The lowest ³Pᵉ level of He, with the nucleus screened at κ = 0.04

Two electrons move in continuous space around a fixed nucleus of charge 2. In atomic units,
H = p₁²/2 + p₂²/2 − 2exp(−0.04r₁)/r₁ − 2exp(−0.04r₂)/r₂ + 1/r₁₂.
The ³Pᵉ sector has L = 1, even parity and antisymmetry in the positions of 1 and 2. It has no s orbitals, so its continuum starts at E∞, the screened 2p energy of He⁺. Enclose its lowest level E₁, relative to the binding energy B₁ = E∞ − E₁, taking the bound on E₂ from a homotopy.

Bounds and the final range are rounded outwards (lower ends down, upper ends up), but Ritz values along the path to the nearest. Gaps, shortfalls and margins come from the printed numbers, unless stated otherwise.

The start. Dropping 1/r₁₂ leaves H(0), two electrons in −2exp(−0.04r)/r. Counting nodes in interval arithmetic gives −0.42385359273 ≤ E∞ ≤ −0.42385359266. Every other orbital with l ≥ 1 lies above −0.16, and twice that exceeds E∞, so below E∞ one electron stays in 2p. Screening raises a level by between 0 and 0.08:
orbital | Coulomb | screened ≥ | Coulomb + 0.08
2p | −0.500000 | −0.423854 | −0.420000
3p | −0.222222 | −0.151411 | −0.142222
4p | −0.125000 | −0.060943 | −0.045000
5p | −0.080000 | −0.023650 | 0
Adding E∞, the lowest ³Pᵉ levels of H(0) are at least −0.8478 (2p²), −0.5753 (2p3p), −0.4848 (2p4p) and −0.4476 (2p5p).

The homotopy. H(t) = H(0) + t/r₁₂ increases with t, so a lower bound on a level holds for all later t. Each step picks a t at which level j is still under the known bound ρ on level j + 1, and bounds level j by Temple's inequality, Eⱼ ≥ ⟨H⟩ − σ²/(ρ − ⟨H⟩), for a function of 81 terms with variance σ². It starts from H(0)'s level 4, and rounds each bound down:
t | known | ⟨H(t)⟩ | σ² | new
0.38 | E₄ ≥ −0.4476 | −0.44806 | 9.36e-8 | E₃ ≥ −0.4483
0.805 | E₃ ≥ −0.4483 | −0.44871 | 1.81e-7 | E₂ ≥ −0.4492
So the index falls from 4 to 2, and that level's Ritz value at t = 1 is −0.4266.

The lowest Ritz values along the path, in the homotopy's space of 81 terms, with – for those above E∞:
t | E₁ | E₂ | E₃
0 | −0.8477 | −0.5753 | −0.4848
0.25 | −0.7685 | −0.5303 | −0.4598
0.5 | −0.6942 | −0.4903 | −0.4381
0.75 | −0.6246 | −0.4556 | –
1 | −0.5599 | −0.4266 | –

Temple and Lehmann. Take the bound on E₂ as ρ = −0.4492. No level lies between E₁ and ρ, so (H − E₁)(H + 0.4492) ≥ 0. Any ψ with ⟨H⟩ < −0.4492 and variance σ² then gives E₁ ≥ ⟨H⟩ − σ²/(−0.4492 − ⟨H⟩). Temple's bound uses the lowest Rayleigh–Ritz function, and Lehmann's the function that maximizes the right-hand side, among
ψ = AP(Ω) exp(−r₁ − r₂) + AP(Ω − 2) exp(−2.2r₁ − 2.2r₂) − (1 ↔ 2),
where wⱼ = xⱼ + iyⱼ, A = w₁z₂ − z₁w₂, and each P(n) is any polynomial of degree n in r₁, r₂, r₁₂ (absent for n < 0). The table gives the Ritz upper bound, that function's variance, the two lower bounds, and the gap from Lehmann to Ritz.
Ω | terms | Ritz | σ² | Temple | Lehmann | gap/B₁ | seconds
0 | 1 | −0.519 | 0.0262 | −0.90 | −0.90 | 2.8 | 0.03
1 | 3 | −0.5549 | 0.00387 | −0.592 | −0.575 | 0.15 | 0.06
2 | 8 | −0.55953 | 5.07e-4 | −0.5642 | −0.5610 | 0.011 | 0.1
3 | 16 | −0.55990 | 7.46e-5 | −0.56058 | −0.56008 | 0.0013 | 0.3
5 | 47 | −0.5599472 | 1.09e-6 | −0.5599571 | −0.5599497 | 1.8e-5 | 0.7
7 | 104 | −0.5599475035 | 6.08e-9 | −0.559947559 | −0.559947518 | 1.1e-7 | 2
Interval arithmetic certifies −0.559947518 ≤ E₁ ≤ −0.5599475035, and the upper bound gives the scale B₁ ≈ 0.1361.

A certificate of 8 terms:
ψ = (1 + 0.23r₂ + 0.25r₁₂ − 0.066r₁r₂ − 0.0062r₁₂² + 0.024r₂³ + 0.015r₁r₂r₁₂ − 0.002r₁r₂³) A exp(−r₁ − r₂) − (1 ↔ 2)
has ⟨H⟩ ≈ −0.559861 and σ² ≈ 4.57e-5. Subtracting 4.57e-5/0.110661 gives E₁ ≥ −0.56028, which is 0.0024 B₁ short of the upper bound. Refitting without each term in turn, with unrounded coefficients, multiplies the shortfall by 51, 3.8, 34, 4.4, 1.5, 22, 8.7, 2.6.

What mattered for E₁. With the space at Ω = 5 restricted in one way at a time, the unrounded bounds lie this far from the unrounded Ritz value at Ω = 7, in units of B₁:
restriction | terms | Ritz above | Lehmann below
full space | 47 | 2.2e-6 | 1.6e-5
without exp(−2.2r₁ − 2.2r₂) | 34 | 4.2e-6 | 3.5e-5
no r₁₂ in P | 18 | 0.043 | 0.36
even powers of r₁₂ in P | 28 | 0.0011 | 0.047
P linear in r₁₂ | 31 | 4.1e-5 | 0.0011
P quadratic in r₁₂ | 39 | 2.7e-6 | 4.8e-5

What the starting level buys:
start at t = 0 | steps in t | E₂ ≥ | margin over E₁'s upper bound, in B₁
E₂ ≥ −0.5753 | none | −0.5753 | too low
E₃ ≥ −0.4848 | 0.535 | −0.486 | 0.54
E₄ ≥ −0.4476 | 0.38, 0.805 | −0.4492 | 0.81

What follows. One unit of energy is about 27.211 eV, and the approximate values come from the lower ends. The last 2 columns show how far each lower bound falls short of the best upper one, divided by that level's scale.
k | Bₖ | ≈ Bₖ in eV | H(0) | Lehmann
1 | 0.1360939107 to 0.1360939254 | 3.70 | 2.1 | 1.1e-7
The second ³Pᵉ level is bound by at most 0.026.